One electron on the bare nuclei of C₄H₂N₂O (SMILES N#Cc1ncco1)

The 9 nuclei of C₄H₂N₂O are fixed by this idealized Z-matrix, in bohr and degrees:
N1
C2 N1 2.2
C3 C2 2.7 N1 180
N4 C3 2.5 C2 128
C5 N4 2.6 C3 104 C2 180
C6 C5 2.6 N4 110 C3 0
O7 C6 2.6 C5 108 N4 0
H8 C5 2.05 N4 122 C3 180
H9 C6 2.05 C5 135 N4 180
One nonrelativistic electron in ℝ³ has H = −½Δ − Σ Zᵢ/rᵢ in atomic units. We enclose the deepest levels of this ion, C₄H₂N₂O⁴⁷⁺.

Bounds are rounded outwards (lower ones down, upper ones up). Percentages come from the printed numbers.

Near a nucleus Z, the other 8 attract by Φ + U₁ + U₂ + …, where the multipole Uₗ has the angular mean square (Mₗrˡ)²/(2l+1), so M₁ is the field. Its 1s level should be near e = −Z²/2 − Φ. Distances are shown rounded, but all sums use them unrounded.
N1: Φ = 6/2.2 + 6/4.9 + 7/6.73 + 6/8.86 + 6/8.80 + 8/6.53 + 1/10.7 + 1/10.5 ≈ 7.764, so e ≈ −32.264. The fields, 1.2 from C2, 0.25 from C3, 0.19 from O7, 0.15 from N4 and 4 more, combine to M₁ = 1.98; M₂ = 0.676 and M₃ = 0.274.
C2: Φ = 7/2.2 + 6/2.7 + 7/4.67 + 6/6.68 + 6/6.65 + 8/4.54 + 1/8.57 + 1/8.42 ≈ 10.699, so e ≈ −28.699. The fields, 1.4 from N1, 0.82 from C3, 0.39 from O7, 0.32 from N4 and 4 more, combine to M₁ = 0.303; M₂ = 1.11 and M₃ = 0.168.
C3: Φ = 7/4.9 + 6/2.7 + 7/2.5 + 6/4.02 + 6/4.09 + 8/2.61 + 1/5.98 + 1/6.02 ≈ 12.810, so e ≈ −30.810. The fields, 1.2 from O7, 1.1 from N4, 0.82 from C2, 0.37 from C5 and 4 more, combine to M₁ = 0.888; M₂ = 0.738 and M₃ = 0.358.
N4: Φ = 7/6.73 + 6/4.67 + 6/2.5 + 6/2.6 + 6/4.26 + 8/4.29 + 1/4.08 + 1/6.29 ≈ 10.707, so e ≈ −35.207. The fields, 0.96 from C3, 0.89 from C5, 0.43 from O7, 0.33 from C6 and 4 more, combine to M₁ = 2.01; M₂ = 0.517 and M₃ = 0.236.
C5: Φ = 7/8.86 + 6/6.68 + 6/4.02 + 7/2.6 + 6/2.6 + 8/4.21 + 1/2.05 + 1/4.30 ≈ 10.803, so e ≈ −28.803. The fields, 1.0 from N4, 0.89 from C6, 0.45 from O7, 0.37 from C3 and 4 more, combine to M₁ = 1.87; M₂ = 0.551 and M₃ = 0.259.
C6: Φ = 7/8.80 + 6/6.65 + 6/4.09 + 7/4.26 + 6/2.6 + 8/2.6 + 1/4.19 + 1/2.05 ≈ 10.918, so e ≈ −28.918. The fields, 1.2 from O7, 0.89 from C5, 0.39 from N4, 0.36 from C3 and 4 more, combine to M₁ = 1.93; M₂ = 0.572 and M₃ = 0.275.
O7: Φ = 7/6.53 + 6/4.54 + 6/2.61 + 7/4.29 + 6/4.21 + 6/2.6 + 1/6.20 + 1/3.98 ≈ 10.471, so e ≈ −42.471. The fields, 0.89 from C6, 0.88 from C3, 0.38 from N4, 0.34 from C5 and 4 more, combine to M₁ = 1.88; M₂ = 0.491 and M₃ = 0.214.

Cutting space into disjoint balls and their exterior, with Neumann conditions, lowers every level. For a nucleus alone in a ball of radius d, the slopes of hydrogen's regular s and p solutions at Zd give floors, in units of Z²: O (d = 0.7) has its first two levels above −0.503×64 and −0.181×64; N (d = 0.8) has its first two levels above −0.503×49 and −0.181×49; C (d = 0.8) has its first two levels above −0.509×36 and −0.193×36; H (d = 0.6) has no level under −2.557. In C3's ball the others attract by at most Σ Z/(distance − 0.8) ≈ 7/4.1 + 6/1.9 + 7/1.7 + 6/3.22 + 6/3.29 + 8/1.81 + 1/5.18 + 1/5.22, which rounds up to 17.5. The exterior's potential is harmonic, so it is lowest on some ball's surface. For each ball, here are that attraction, the floors under its first two levels, and the floor under the potential on its surface.
ball | others | first | second | surface
N1 | 10.1 | −34.8 | −19.0 | −18.9
C2, C5 | 14.5 | −32.9 | −21.5 | −22.0
C3 | 17.5 | −35.9 | −24.5 | −25.0
N4 | 14.2 | −38.9 | −23.1 | −23.0
C6 | 14.7 | −33.1 | −21.7 | −22.2
O7 | 13.3 | −45.5 | −24.9 | −24.8
H9 (the worst H) | 12.2 | −14.8 | – | −13.9
So at most 7 levels lie under ρ = −25, set by C3's surface, and the ground energy is at least −45.5, against −1152 for the united atom.

With that count, Temple's lower bound lies about σ²/(−25 − e) under the energy of a trial function with variance σ². A plain 1s has σ² ≈ M₁²/Z² + 9M₂²/2Z⁴ + 45M₃²/Z⁶. The factor 1 + Σ Uₗ(1/(lZ²) + r/((l+1)Z)), over l ≤ L, cancels those multipoles and gains about 9M₁²/4Z⁴ + 15M₂²/2Z⁶ + 525M₃²/8Z⁸.
N1: σ² ≈ 1.98²/49 + 0.676²/534 + 0.274²/2614 ≈ 0.081, and with every remainder bounded it is at most 0.082, costing 0.082/7.26 = 0.011. Polarizing gains 0.0037 + 2.9×10⁻⁵ + 8.5×10⁻⁷, and leaves σ² ≤ 0.0015, 0.00018, 0.00013 for L = 1, 2, 3.
C2: σ² ≈ 0.303²/36 + 1.11²/288 + 0.168²/1037 ≈ 0.0069, and with every remainder bounded it is at most 0.0071, costing 0.0071/3.70 = 0.0019. Polarizing gains 0.00016 + 0.00020 + 1.1×10⁻⁶, and leaves σ² ≤ 0.0045, 7.2×10⁻⁵, 5.0×10⁻⁵ for L = 1, 2, 3.
C3: σ² ≈ 0.888²/36 + 0.738²/288 + 0.358²/1037 ≈ 0.024, and with every remainder bounded it is at most 0.025, costing 0.025/5.81 = 0.0043. Polarizing gains 0.0014 + 8.8×10⁻⁵ + 5.0×10⁻⁶, and leaves σ² ≤ 0.0023, 0.00018, 4.0×10⁻⁵ for L = 1, 2, 3.
N4: σ² ≈ 2.01²/49 + 0.517²/534 + 0.236²/2614 ≈ 0.083, and with every remainder bounded it is at most 0.084, costing 0.084/10.2 = 0.0082. Polarizing gains 0.0038 + 1.7×10⁻⁵ + 6.3×10⁻⁷, and leaves σ² ≤ 0.00076, 0.00015, 0.00012 for L = 1, 2, 3.
C5: σ² ≈ 1.87²/36 + 0.551²/288 + 0.259²/1037 ≈ 0.098, and with every remainder bounded it is at most 0.099, costing 0.099/3.80 = 0.026. Polarizing gains 0.0061 + 4.9×10⁻⁵ + 2.6×10⁻⁶, and leaves σ² ≤ 0.0019, 0.00041, 0.00032 for L = 1, 2, 3.
C6: σ² ≈ 1.93²/36 + 0.572²/288 + 0.275²/1037 ≈ 0.10, and with every remainder bounded it is at most 0.11, costing 0.11/3.92 = 0.028. Polarizing gains 0.0065 + 5.3×10⁻⁵ + 3.0×10⁻⁶, and leaves σ² ≤ 0.0021, 0.00046, 0.00037 for L = 1, 2, 3.
O7: σ² ≈ 1.88²/64 + 0.491²/910 + 0.214²/5825 ≈ 0.055, and with every remainder bounded it is at most 0.056, costing 0.056/17.5 = 0.0032. Polarizing gains 0.0019 + 6.9×10⁻⁶ + 1.8×10⁻⁷, and leaves σ² ≤ 0.00035, 3.9×10⁻⁵, 2.9×10⁻⁵ for L = 1, 2, 3.

Lehmann's method treats the 7 functions together: if (H−λ)(H−ρ) is negative on the span of m of them, m levels lie between λ and ρ. Terms between sites are bounded by Cauchy–Schwarz. This and Ritz's upper bounds take 0.9 s of interval arithmetic. The table has each level's enclosure without polarization, its widths before rounding as L grows, and the best enclosure.
level | near | L=0 | widths at L=1, 2, 3 | best | width/Φ
1 | O7 | [−42.4739, −42.4706] | 2×10⁻⁵, 2×10⁻⁶, 1×10⁻⁶ | [−42.472619, −42.472617] | 2×10⁻⁵%
2 | N4 | [−35.2156, −35.2073] | 7×10⁻⁵, 1×10⁻⁵, 1×10⁻⁵ | [−35.211160, −35.211149] | 0.0001%
3 | N1 | [−32.276, −32.263] | 0.0002, 2×10⁻⁵, 2×10⁻⁵ | [−32.26770, −32.26768] | 0.0003%
4 | C3 | [−30.8143, −30.8100] | 0.0004, 3×10⁻⁵, 7×10⁻⁶ | [−30.811540, −30.811532] | 6×10⁻⁵%
5 | C6 | [−28.946, −28.918] | 0.0005, 0.0001, 0.0001 | [−28.9251, −28.9249] | 0.002%
6 | C5 | [−28.830, −28.803] | 0.0005, 0.0001, 9×10⁻⁵ | [−28.80950, −28.80940] | 0.0009%
7 | C2 | [−28.7014, −28.6994] | 0.001, 2×10⁻⁵, 2×10⁻⁵ | [−28.69985, −28.69982] | 0.0003%

The N levels spread over at least 2.94, from N4 up to N1. The C levels spread over at least 2.11, from C3 up to C2. To more digits C6's e is in [−28.9184444, −28.9184443], so level 5 lies between 0.00645 and 0.00666 below it. The balls' −45.5 was 7.1% too low.